Bound states of a waveguide link with two leads

· · A · · ·
B C D E F ·
G H I J K L
M N O P · ↓
Q R S · · ·
↓ · · · · ·

The lettered columns are 5, 5, 4, 5, 4 and 5 wide, and the rows, from the top, 4, 3, 5, 4 and 4 high. Each arrow continues its row or column to infinity. With hard walls, bound the eigenvalues λₙ of −∇² below the continuum.

Bounds are rounded outwards (lower ones down, upper ones up). Gaps and binding energies come from the printed numbers.

The leads are 5 wide, so the continuum's edge is π²/25 = 0.3947842. Cutting off the leads and separating these pieces, with Neumann conditions on all sides that aren't entirely wall, can only lower any level that lies below the edge:

piece | size | hard on | levels/π²
A | 4×4 | left, right, top | too high: (1/4)² + (1/8)² = 5/64
BCGHMNQR | 10×16 | left, top | (1/20)² + (1/32)² = 89/25600; (1/20)² + (3/32)² = 289/25600; (3/20)² + (1/32)² = 601/25600; (1/20)² + (5/32)² = 689/25600; (3/20)² + (3/32)² = 801/25600; too high: (3/20)² + (5/32)² = 1201/25600
DIOS | 4×16 | bottom | 0 + (1/32)² = 1/1024; 0 + (3/32)² = 9/1024; 0 + (5/32)² = 25/1024; too high: 0 + (7/32)² = 49/1024
EJP | 5×12 | bottom, top | 0 + (1/12)² = 1/144; 0 + (1/6)² = 1/36; too high: (1/5)² + (1/12)² = 169/3600
FK | 4×8 | bottom, top | 0 + (1/8)² = 1/64; too high: 0 + (1/4)² = 1/16
L | 5×5 | right, top | (1/10)² + (1/10)² = 1/50; too high: (1/10)² + (3/10)² = 1/10

With twelve values below 1/25, at most twelve levels lie there. Hard walls around BCDGHIMNOQRS (14×16, with 113/12544, 65/3136, 305/12544 and 113/3136) and EFJK (9×8, with 145/5184) prove at least five.

Cut each lead off. A hard wall at the cut raises the levels. A Robin wall with the coefficient κ = √(t − ε), where t is that lead's threshold, can only lower any level that lies below the energy ε. With ε at the edge, finite elements (Lehmann–Goerisch from below, Ritz from above) bracket the count:

lead kept, in widths | Robin levels ≥ | hard levels ≤ | count | time
0 | 0.06850, 0.1366, 0.1920, 0.2232, 0.2799, 0.3146, 0.3587, 0.3772, 0.4109 | 0.06942, 0.1400, 0.1972, 0.2315, 0.3031, 0.3327, 0.3848, 0.4324 | 7 to 8 | 0.5 s
1/2 | 0.06901, 0.1384, 0.1949, 0.2273, 0.2908, 0.3235, 0.3703, 0.3797, 0.4090 | 0.06906, 0.1387, 0.1955, 0.2283, 0.2950, 0.3274, 0.3820, 0.4005 | 7 to 8 | 0.5 s
3/2 | 0.06903, 0.1385, 0.1951, 0.2278, 0.2927, 0.3252, 0.3755, 0.3811, 0.4041 | 0.06904, 0.1386, 0.1952, 0.2279, 0.2930, 0.3256, 0.3792, 0.3852, 0.4193 | 8 | 0.5 s

Putting ε at each level gives the lower bounds below, and trial tails that decay at the rate κ give the upper ones. Binding is the edge minus the upper bound.

n | κ | lower | upper | binding/edge | gap/binding
1 | 0.5706 | 0.0690313 | 0.0690317 | 82.5% | 0.00012%
2 | 0.5061 | 0.138572 | 0.138573 | 64.9% | 0.00039%
3 | 0.4467 | 0.195194 | 0.195196 | 50.6% | 0.0010%
4 | 0.4085 | 0.227830 | 0.227833 | 42.3% | 0.0018%
5 | 0.3191 | 0.292882 | 0.292892 | 25.8% | 0.0098%
6 | 0.2633 | 0.325432 | 0.325437 | 17.6% | 0.0072%
7 | 0.132 | 0.377348 | 0.377353 | 4.42% | 0.029%
8 | 0.1111 | 0.382421 | 0.382426 | 3.13% | 0.040%

So exactly eight levels lie below the edge. The maps give the trial probabilities in percent (uncertified), with the sign of ψ, or ± where both signs matter.

n = 1, with under 1% in the leads:
 ·  · <1  ·  ·  ·
 1  2  2  1 <1  ·
 6 23 17  7 <1 <1
 5 18 10  2  ·  ·
 1  4  1  ·  ·  ·

n = 2, with under 1% in the leads:
  ·   ·  <1   ·   ·   ·
 <1  <1  +3  +5  +1   ·
 −7  −5 +14 +27  +4  <1
 −9 −11  +2  +4   ·   ·
 −4  −4  <1   ·   ·   ·

n = 3, with under 1% in the leads:
  ·   ·  <1   ·   ·   ·
 +3  +8  +3  <1  <1   ·
+13 +23  ±4  −2  <1  <1
 ±2 −11  −9  −2   ·   ·
 −4 −12  −4   ·   ·   ·

n = 4, with 1% in the leads:
  ·   ·  <1   ·   ·   ·
 <1  <1  <1  +6  +4   ·
 +6  ±5  −7 +19 +14  +2
+11  ±5 −10  ±1   ·   ·
 +5  ±2  −2   ·   ·   ·

n = 5, with 2% in the leads:
  ·   ·  +1   ·   ·   ·
 −2  ±2 +13  ±2  −1   ·
 −7  ±5 +13  ±5  −7  −2
 +6  ±3  −7  −3   ·   ·
+14  ±4  −1   ·   ·   ·

n = 6, with 2% in the leads:
  ·   ·  <1   ·   ·   ·
 −1  +2  +2  +2  +3   ·
 −8  ±6  ±6 ±12 +15  +9
 −5  +5  ±5 −12   ·   ·
 −1  +3  +1   ·   ·   ·

n = 7, with 19% in the leads:
  ·   ·  <1   ·   ·   ·
 −2  −1  −2  −5  <1   ·
 −3  ±4  ±6  ±5  +4 +20
 +3  ±4  ±3  +1   ·   ·
 +3  −9  −6   ·   ·   ·

n = 8, with 18% in the leads (rounding makes the sum 99%):
  ·   ·  <1   ·   ·   ·
 +6  +7  <1  −1  <1   ·
 ±8 ±12  ±1  ±1  ±1  +4
 −4 −11  +3  +2   ·   ·
+11  +6  +3   ·   ·   ·